An organic radical with 16 nuclei, in a field

An electron spin 1/2 has H = 300 Sᶻ + Σ A S·I (model values, MHz) with 6 × ¹³C (I = 1/2, A = 15), 2 × ¹⁴N (I = 1, A = 2), 4 × ²H (I = 1, A = −40) and 4 × ¹H (I = 1/2, A = −50). Bound the lowest energy E at M = Sᶻ + Σ Iᶻ = −13/2, 1/2 and 11/2.

Bounds are rounded outwards (lower ones down, upper ones up), and the pieces' minima and the coefficients in Hψ/ψ are rounded down. Gains and percentages come from the printed bounds.

A star of bonds has no sign problem, so by Perron–Frobenius each group's total spin K is maximal in the lowest state, K = (3, 2, 4, 2). Give each a piece A S·K + βSᶻ − μm, with m = Sᶻ + Kᶻ. These sum to H − μM if Σβ = 300 + 3μ, and then E ≥ μM + the sum of their minima. Their lower Breit–Rabi levels are −A/4 − μm − ½√(A²(K+½)² + 2Aβm + β²), or AK/2 ± β/2 − μm in the stretched states m = ±(K+½). With μ = 0, β = (271, 29, 0, 0) gives E ≥ −159.091 − 16.625 − 80.000 − 50.000 = −305.716 at every M.

Barta's bound is E ≥ min Hψ/ψ for any ψ > 0, with the off-diagonal elements made negative. View a group as 2K qubits with n up, and take ψ = Π zⁿ. To the diagonal energy, flip-flops add −Σ|A|z(2K − n)/2 with the electron up, and −Σ|A|n/(2z) with it down.

M = −13/2. The basis state Sᶻ = −1/2, Kᶻ = (2, −2, −4, −2) gives E ≤ −(300 + 15×2 − 2×2 + 40×4 + 50×2)/2 = −293. With μ = −7.1 the minima are:
  A = 15, β = 359, at m = 3/2: −3.75 + 10.65 − ½√(52.5² + 16155 + 359²) ≥ −185.319
  A = 2, β = −2.3, at m = −5/2 (stretched): 2 + 1.15 − 17.75 ≥ −14.600
  A = −40, β = −49, at m = −9/2 (stretched): −80 + 24.5 − 31.95 ≥ −87.450
  A = −50, β = −29, at m = −5/2 (stretched): −50 + 14.5 − 17.75 ≥ −53.250
So E ≥ −185.319 − 14.600 − 87.450 − 53.250 + 46.15 = −294.469. With z = (7.57, 0.133, 0.702, 0.762), Hψ/ψ is at least:
  electron up, Σn = 4: −274.202 + 64.275n₁ + 1.133n₂ − 5.96n₃ − 5.95n₄, least at (0, 0, 4, 0): −298.042
  electron down, Σn = 5: −255.5 − 8.491n₁ − 8.519n₂ − 8.491n₃ − 7.809n₄, least at (1, 4, 0, 0): −298.067
So E ≥ −298.067 by Barta. Diagonalizing 89 states certifies [−294.46601, −294.46600], with ⟨Kᶻ⟩ ≈ (1.97, −2.00, −3.98, −1.99).

M = 1/2. The basis state Sᶻ = −1/2, Kᶻ = (3, 2, −2, −2) gives E ≤ −(300 + 15×3 + 2×2 + 40×2 + 50×2)/2 = −264.5. With μ = 11 the minima are:
  A = 15, β = 55, at m = 5/2: −3.75 − 27.5 − ½√(52.5² + 4125 + 55²) ≥ −81.016
  A = 2, β = 7, at m = 3/2: −0.5 − 16.5 − ½√(5² + 42 + 7²) ≥ −22.386
  A = −40, β = 181, at m = −5/2: 10 + 27.5 − ½√(180² + 36200 + 181²) ≥ −121.687
  A = −50, β = 90, at m = −5/2 (stretched): −50 − 45 + 27.5 ≥ −67.500
So E ≥ −81.016 − 22.386 − 121.687 − 67.500 + 5.5 = −287.089. With z = (3.6, 25, 2.3, 1.8), Hψ/ψ is at least:
  electron up, Σn = 11: −554.5 + 34.5n₁ + 26n₂ + 26n₃ + 20n₄, least at (0, 4, 3, 4): −292.5
  electron down, Σn = 12: −255.5 − 9.584n₁ − 1.04n₂ + 11.304n₃ + 11.111n₄, least at (6, 4, 0, 2): −294.942
So E ≥ −294.942 by Barta. Diagonalizing 306 states certifies [−281.2334, −281.2333], with ⟨Kᶻ⟩ ≈ (2.96, 2.00, −2.47, −1.52).

M = 11/2. The basis state Sᶻ = −1/2, Kᶻ = (3, 2, 3, −2) gives E ≤ −(300 + 15×3 + 2×2 − 40×3 + 50×2)/2 = −164.5. With μ = 17 the minima are:
  A = 15, β = 3, at m = 5/2: −3.75 − 42.5 − ½√(52.5² + 225 + 3²) ≥ −73.592
  A = 2, β = 13, at m = 3/2: −0.5 − 25.5 − ½√(5² + 78 + 13²) ≥ −34.247
  A = −40, β = 220, at m = 1/2: 10 − 8.5 − ½√(180² − 8800 + 220²) ≥ −132.665
  A = −50, β = 115, at m = −1/2: 12.5 + 8.5 − ½√(125² + 5750 + 115²) ≥ −72.006
So E ≥ −73.592 − 34.247 − 132.665 − 72.006 + 93.5 = −219.01. With z = (4.83, 42.7, 3.19, 2.22), Hψ/ψ is at least:
  electron up, Σn = 16: −865.05 + 43.725n₁ + 43.7n₂ + 43.8n₃ + 30.5n₄, least at (6, 4, 2, 4): −218.3
  electron down, Σn = 17: −255.5 − 9.053n₁ − 1.024n₂ + 13.73n₃ + 13.738n₄, least at (6, 4, 7, 0): −217.804
So E ≥ −218.3 by Barta. Diagonalizing 130 states certifies [−208.109, −208.108], with ⟨Kᶻ⟩ ≈ (2.92, 2.00, 1.02, −0.07).

Each bound's distance from the upper end of E's enclosure, relative to that end's gain below the basis state. The last two bounds optimize a log ψ that is quadratic in the n's:
M | gain | pieces | Barta | quadratic, lower | quadratic, upper
−13/2 | 1.466 | 0.20% | 246% | −294.46611 (<0.01%) | −294.46599 (<0.01%)
1/2 | 16.7333 | 35% | 82% | −283.27 (12%) | −281.2267 (0.039%)
11/2 | 43.608 | 25% | 23% | −209.29 (2.7%) | −208.104 (<0.01%)